Casimir inequalities for a spin-(½, 3/2, 3/2, ½) Heisenberg strip with four sites, five hexagons and four octagons per cell

Each cell n ∈ ℤ has spins aₙ, bₙ, cₙ and dₙ of lengths ½, 3/2, 3/2 and ½ (ħ = 1), and

H = Σₙ [aₙ·bₙ + bₙ·dₙ + cₙ·aₙ₊₁ + dₙ·cₙ₊₁ + aₙ·aₙ₊₁ + dₙ·dₙ₊₁].

Bound the ground-state energy per cell, e, in exact rationals by adding angular momenta.

Bounds and percentage ranges are rounded outwards (lower ends down, upper ends up), but a fraction's decimal after ≈ is rounded to the nearest. The gap and percentages come from the printed bounds.

Averaged over n, let x = ⟨aₙ·bₙ + bₙ·dₙ + cₙ·aₙ₊₁ + dₙ·cₙ₊₁⟩/4 and y = ⟨aₙ·aₙ₊₁ + dₙ·dₙ₊₁⟩/2, so that e = 4x + 2y. A block here is two groups of spins, with one coupling inside each and one between them. The pairs in a group of total length A add up to [A(A + 1) − Σs(s + 1)]/2, and groups of lengths A ≥ B have a scalar product in [−B(A + 1), AB]. A block's lowest level, averaged over its images under the lattice's symmetries, is a linear inequality on the means, and a linear program combines these.

Single bonds give x ≥ −5/4 and y ≥ −3/4, so e ≥ −5 − 3/2 = −13/2 = −6.5.

Blocks of three spins:
- a₂·(c₁ + b₂) ≥ −½×(3 + 1), so x ≥ −1 (the last optimum had −5/4).
- a₁·(b₁ + a₂) ≥ −½×(2 + 1), so x + y ≥ −3/2 (was −2).
Then e = 2x + 2(x + y) ≥ −2 − 3 = −5. An optimal point is x = −1, y = −1/2.

Blocks of four spins:
- a₂·(a₁ + c₁ + b₂) ≥ −½×(7/2 + 1), so 2x + y ≥ −9/4 (was −5/2).
Then e = 2(2x + y) ≥ −9/2 = −4.5. An optimal point is x = −11/12, y = −5/12. Such blocks of five or six gain nothing in x and y alone.

All two-group blocks of up to six among nine consecutive spins (ordered a₁, b₁, c₁, d₁, a₂, …), with 14 unknowns, stay at −9/2.

From above, take products of blocks in which two groups at full length are coupled to their least total spin. The projection theorem gives the moments, and a bond between blocks has their product. Periods of 1 and 2 cells were searched.
- Single spins, repeated every two cells: point a₁, c₁, d₁, b₂ up and b₁, a₂, c₂, d₂ down. Then x = −3/4 and y = −1/4, so e ≤ −7/2 = −3.5.
- Pairs: nothing lower was found.
- Up to five spins, repeated every two cells: couple a₁ + c₁ + b₂ (spin 7/2) with a₂ to total spin 3, pointing up, so that, for example, ⟨a₁·a₂⟩ = −9/28, ⟨c₁·a₂⟩ = −27/28, ⟨aᶻ₁⟩ = 27/56, ⟨cᶻ₁⟩ = 81/56 and ⟨aᶻ₂⟩ = −3/8; couple b₁ + c₂ + d₂ (spin 7/2) with d₁ to total spin 3, pointing down, so that, for example, ⟨b₁·d₁⟩ = −27/28, ⟨d₁·d₂⟩ = −9/28, ⟨bᶻ₁⟩ = −81/56, ⟨dᶻ₂⟩ = −27/56 and ⟨dᶻ₁⟩ = 3/8. Then x = (−4×2187/3136 − 4×27/28)/8 = −5211/6272 and y = (−2×9/28 − 2×81/448)/4 = −225/896, so e ≤ −11997/3136 ≈ −3.8256.

Numerically, weighted clusters of 9 spins certify e ≥ −4.463 (0.3 s for the best cluster tried), and a matrix-product state of bond dimension 32 certifies e ≤ −4.309 (2 s). The gap between the rational bounds −9/2 and −11997/3136 is 0.674, about 16% of |e| ≈ 4.309. By the numerical bounds, the rational lower bound's own error is 5 to 29% of that gap.

The matrix-product state has x = −0.962 and y = −0.231 (uncertified).

With coupling J on the y bonds, e = 4x + 2Jy. Other blocks then matter too:
- a₂·(a₁ + c₁ + b₂ + a₃) ≥ −½×(4 + 1), so x + y ≥ −5/4.
- a₂·(a₁ + a₃) ≥ −½×(1 + 1), so y ≥ −1/2.

J | optimal x, y | e ≥
0 to 2 | −1, −1/4 | −4 − (1/2)J
2 to 4 | −3/4, −1/2 | −3 − J